A particle in a polyomino of 14 squares

· A B C D
E F G H ·
I J K L M
N · · · ·

A to N are unit squares. Bound the lowest eigenvalue λ of the continuum −∇² in the lettered region, with ψ = 0 on its walls. How is the kinetic energy shared between the directions?

Bounds, including the ranges in percent, are rounded outwards (lower ones down, upper ones up). Gaps and those ranges come from the printed bounds.

Enlarging the region lowers λ, so the enclosing 5×4 box gives λ ≥ π²(1/25 + 1/16) ≥ 1.011. Rounding it into a disc of the same area 14 also lowers it (Faber–Krahn), so λ ≥ 2.4048²π/14 ≥ 1.297. Along a wall-to-wall chord of length ℓ, the kinetic energy is at least π²/ℓ² per unit probability. Summed over the axis-parallel chords through a point, 1/ℓ² is 1/25 + 1/9 = 34/225 in I, J, K and L; 1/16 + 1/9 = 25/144 in A, B, C, E, F, G and H; 1/25 + 1 = 26/25 in M; 1/16 + 1 = 17/16 in D; 1/9 + 1 = 10/9 in N. So λ ≥ 34π²/225 ≥ 1.491.

The inscribed 3×3 rectangle ABCFGHJKL gives λ ≤ 2π²/9 ≤ 2.194. A better trial state mixes the normalized ground states of two rectangles, each extended by zero: u₁ on ABCFGHJKL (3×3, level 2.194) and u₂ on EFGHIJKL (4×2, level 3.085). Where they overlap, (∫uᵢuⱼ, ∫∇uᵢ·∇uⱼ) is (0.722, 1.24) for u₁u₂. These are rounded to the safe side, and ψ = 10u₁ + 3u₂ has ∫ψ² ≥ 152.32 and ∫|∇ψ|² ≤ 321.565, so λ ≤ 2.112.

Hersch's method gives each shared edge its own number p, and adds p∫ψ² over that edge to the energy on one side and −p∫ψ² on the other, which changes nothing in total. Each square then separates into intervals with these Robin coefficients at their ends (∞ at walls), and λ is at least the lowest square's level. The table gives each interval's two coefficients and its ground state, with rounded constants and coordinates measured within the square, and adds up the exact levels, each rounded down.

square | x ends: ground state | y ends: ground state | level ≥
A | (∞, −0.28): sin(1.37x) | (−1.01, ∞): sinh(0.173(1−y)) | 1.874 − 0.031 = 1.843
B | (0.28, 0.63): cos(0.907x − 0.30) | (−0.63, ∞): sin(1.02(1−y)) | 0.822 + 1.031 = 1.853
C | (−0.63, 2.85): sin(0.492(1−x) + 0.17) | (−0.4, ∞): sin(1.26(1−y)) | 0.242 + 1.598 = 1.840
D | (−2.85, ∞): sinh(2.83(1−x)) | (∞, ∞): sin(πy) | −8.011 + 9.869 = 1.858
E | (∞, −1.4): sinh(1.14x) | (0.36, ∞): sin(1.77(1−y)) | −1.301 + 3.137 = 1.836
F | (1.4, −0.23): sin(0.776x + 0.51) | (0.44, 1.01): cos(1.11y − 0.38) | 0.602 + 1.239 = 1.841
G | (0.23, 0.6): cos(0.866x − 0.26) | (0.58, 0.63): cos(1.05y − 0.51) | 0.749 + 1.096 = 1.845
H | (−0.6, ∞): sin(1.05(1−x)) | (0.39, 0.4): cos(0.861y − 0.43) | 1.108 + 0.740 = 1.848
I | (∞, −0.62): sin(1.03x) | (2.85, −0.36): sin(0.883y + 0.30) | 1.057 + 0.780 = 1.837
J | (0.62, −0.14): cos(0.581x − 0.82) | (∞, −0.44): sin(1.23y) | 0.337 + 1.503 = 1.840
K | (0.14, 0.64): cos(0.827x − 0.17) | (∞, −0.58): sin(1.08y) | 0.683 + 1.159 = 1.842
L | (−0.64, 2.85): sin(0.470(1−x) + 0.16) | (∞, −0.39): sin(1.27y) | 0.220 + 1.622 = 1.842
M | (−2.85, ∞): sinh(2.83(1−x)) | (∞, ∞): sin(πy) | −8.011 + 9.869 = 1.858
N | (∞, ∞): sin(πx) | (∞, −2.85): sinh(2.83y) | 9.869 − 8.011 = 1.858

Hence λ ≥ 1.836, set by E. Subdividing tightens this. Each row below uses the optimal p on its grid for the lower bound, and Rayleigh–Ritz with piecewise biquadratic functions for the upper one. Graded parts grow as 1:3:5:… from both ends.

parts per side | numbers p | functions | lower | upper | gap/upper | time
1 | 18 | 37 | 1.844 | 1.930 | 4.5% | 5 ms
2 equal | 92 | 185 | 1.874 | 1.918 | 2.3% | 10 ms
4 equal | 408 | 817 | 1.893 | 1.915 | 1.1% | 30 ms
8 equal | 1712 | 3425 | 1.9037 | 1.9127 | 0.47% | 0.1 s
8 graded | 1712 | 3425 | 1.9073 | 1.9120 | 0.25% | 0.1 s
16 graded | 7008 | 14017 | 1.9104 | 1.9118 | 0.073% | 0.7 s

The certificate's 1.836 closes 82% of the gap between the chords' 1.491 and the upper bound 1.9118.

Let T be the ground state's kinetic energy along the x axis. Multiplying that term by t is the same as dividing lengths along the axis by √t, and the new level is at most 1.9118 + (t − 1)T.

t | lower | upper | hence
0.25 | 1.3265 | 1.3273 | T ≤ 0.781
0.64 | 1.6404 | 1.6420 | T ≤ 0.754
0.81 | 1.7693 | 1.7712 | T ≤ 0.750
1.21 | 2.0609 | 2.0636 | T ≥ 0.710
1.44 | 2.2232 | 2.2262 | T ≥ 0.707
4 | 3.8903 | 3.8966 | T ≥ 0.659

With 1.9104 ≤ λ ≤ 1.9118, T is 37% to 40% of λ along x (the best trial state has 38.2%).